Bounds on the charge gap of [6]radialene in the Hubbard model

The molecule is C₁₂H₁₂, with the SMILES C=C1C(=C)C(=C)C(=C)C(=C)C1=C. Its 12 carbons, numbered in that order, have one π orbital each, and the 12 bonds are 1–2–3–4, 5–6, 7–8, 9–10, 11–12, 2–11, 3–5, 5–7, 7–9 and 9–11. The Hamiltonian is H = −Σ tᵢⱼhᵢⱼ + U Σ nᵢ↑nᵢ↓, where hᵢⱼ = Σσ (c†ᵢσ cⱼσ + h.c.) hops along a bond. The hopping tᵢⱼ is 0.9 on 2–3, 2–11, 3–5, 5–7, 7–9 and 9–11, and 1.1 on the other bonds, with U = 2.

E(N) is the lowest energy of this finite lattice model with N π electrons and any spin. We bound Δ = E(13) + E(11) − 2E(12), the model's ionization energy less its electron affinity.

Bounds are rounded outwards (lower ones down, upper ones up). Differences and percentages come from the printed numbers.

The Hückel levels are ±2.3213, ±1.6385 (twice), ±0.7385 (twice) and ±0.5213, so 12 free electrons close a shell below a gap of 1.0426. Atom by atom, the frontier orbitals are (0.37, 0.17, −0.17, −0.37, 0.17, 0.37, −0.17, −0.37, 0.17, 0.37, −0.17, −0.37) at −0.5213 and (0.37, −0.17, −0.17, 0.37, −0.17, 0.37, −0.17, 0.37, −0.17, 0.37, −0.17, 0.37) at 0.5213. The graph is bipartite, so particle–hole symmetry gives E(13) = E(11) + 2.

energy | N = 11 | N = 12 | N = 13 | second difference
free electrons | −14.6719 | −15.1932 | −14.6719 | 1.0426
least interaction energy | 0 | 0 | 2 | 2
best determinant found (upper bounds) | −9.703 | −9.226 | −7.703 | 1.046
Lanczos vector (upper bounds) | −10.583 | −10.247 | −8.583 | 1.328

The Lanczos vectors have spins 1/2, 0 and 1/2. To prove Δ > 0, lower bounds on E(11) and E(13) must add up to more than 2×(−10.247) = −20.494. For each N we minimize ⟨H⟩ over moments for which ⟨A†B⟩ is a positive semidefinite matrix and ⟨A†(Σnᵢ − N)⟩ = 0, averaging over the 12 permutations of the atoms that preserve H, and verify the dual solution in interval arithmetic. For N = 11 and 13 every multiplet has a member with total Sᶻ = ½, so that is fixed too. Rung 0 draws A and B from 1, cᵢσ, nᵢ, nᵢ↑nᵢ↓, cᵢ↑cᵢ↓ and the spins Sᵢ, and each later rung adds a family, all together with adjoints, spin-rotated images and i ↔ j.

rung | added | most moments | seconds | E(11) ≥ | E(12) ≥ | E(13) ≥ | Δ ≥ | Δ ≤
0 | – | 118 | 0.6 | −14.672 | −15.193 | −12.672 | −6.850 | 11.220
1 | nᵢ↓cᵢ↑ on the 12 atoms | 166 | 0.7 | −11.215 | −10.614 | −9.215 | 0.064 | 2.062
2 | Sᶻᵢcⱼ↑ + S⁻ᵢcⱼ↓ on the 12 bonds | 314 | 1.7 | −10.847 | −10.373 | −8.847 | 0.800 | 1.580
3 | Sᶻᵢcₖ↑ + S⁻ᵢcₖ↓ on the 18 pairs i, k two bonds apart | 686 | 9.0 | −10.771 | −10.301 | −8.771 | 0.952 | 1.436
4 | nᵢcⱼ↑ on the 12 bonds | 1004 | 23 | −10.728 | −10.298 | −8.728 | 1.038 | 1.430
5 | c†ⱼ↓cᵢ↑cᵢ↓ on the 12 bonds | 1382 | 37 | −10.681 | −10.280 | −8.681 | 1.132 | 1.394
6 | c†ᵢσ cⱼσ′ and cᵢσ cⱼσ′ on the 12 bonds | 1559 | 44 | −10.680 | −10.279 | −8.680 | 1.134 | 1.392

Rung 1 is the first to prove Δ > 0. By the last, 12 electrons are favoured over both 11 and 13 for every chemical potential between −10.247 + 10.680 = 0.433 and −8.680 + 10.247 = 1.567. From rung 5 on, the interaction provably widens the free gap of 1.0426. Rung 5 shows that the determinants' 1.046 is too low. The last brackets on the three energies are 0.097, 0.032 and 0.097 wide, which makes that on Δ 0.258 wide, or 19% of the trial states' |Δ|.

Rung 6 gives these bounds when it is told less about the sector.

rung 6 with | E(11) ≥ | E(12) ≥ | E(13) ≥ | Δ ≥ | Δ ≤
no condition on Sᶻ | −10.728 | −10.279 | −8.728 | 1.038 | 1.392
only ⟨Σnᵢ⟩ = N | −10.728 | −10.279 | −8.728 | 1.038 | 1.392

These are some of the last rung's uncertified moments, with the symmetry-averaged trial states' in brackets.

moment | N = 11 | N = 12 | N = 13
⟨n₁⟩ | 0.901 (0.895) | 1.000 (1.000) | 1.099 (1.105)
⟨n₂⟩ | 0.933 (0.938) | 1.000 (1.000) | 1.067 (1.062)
Σ⟨nᵢ↑nᵢ↓⟩ | 1.534 (1.612) | 1.942 (1.968) | 2.534 (2.612)

For other values of U rung 6 gives:

U | E(11) | E(12) | E(13) | Δ ≥ | trial Δ | Δ ≤
1 | [−12.432, −12.404] | [−12.470, −12.461] | [−11.432, −11.404] | 1.058 | 1.114 | 1.132
4 | [−8.303, −8.058] | [−7.227, −7.149] | [−4.303, −4.058] | 1.692 | 2.182 | 2.338
8 | [−5.987, −5.617] | [−4.229, −4.146] | [2.013, 2.383] | 4.318 | 5.058 | 5.224
16 | [−4.327, −3.998] | [−2.210, −2.170] | [11.673, 12.002] | 11.686 | 12.344 | 12.424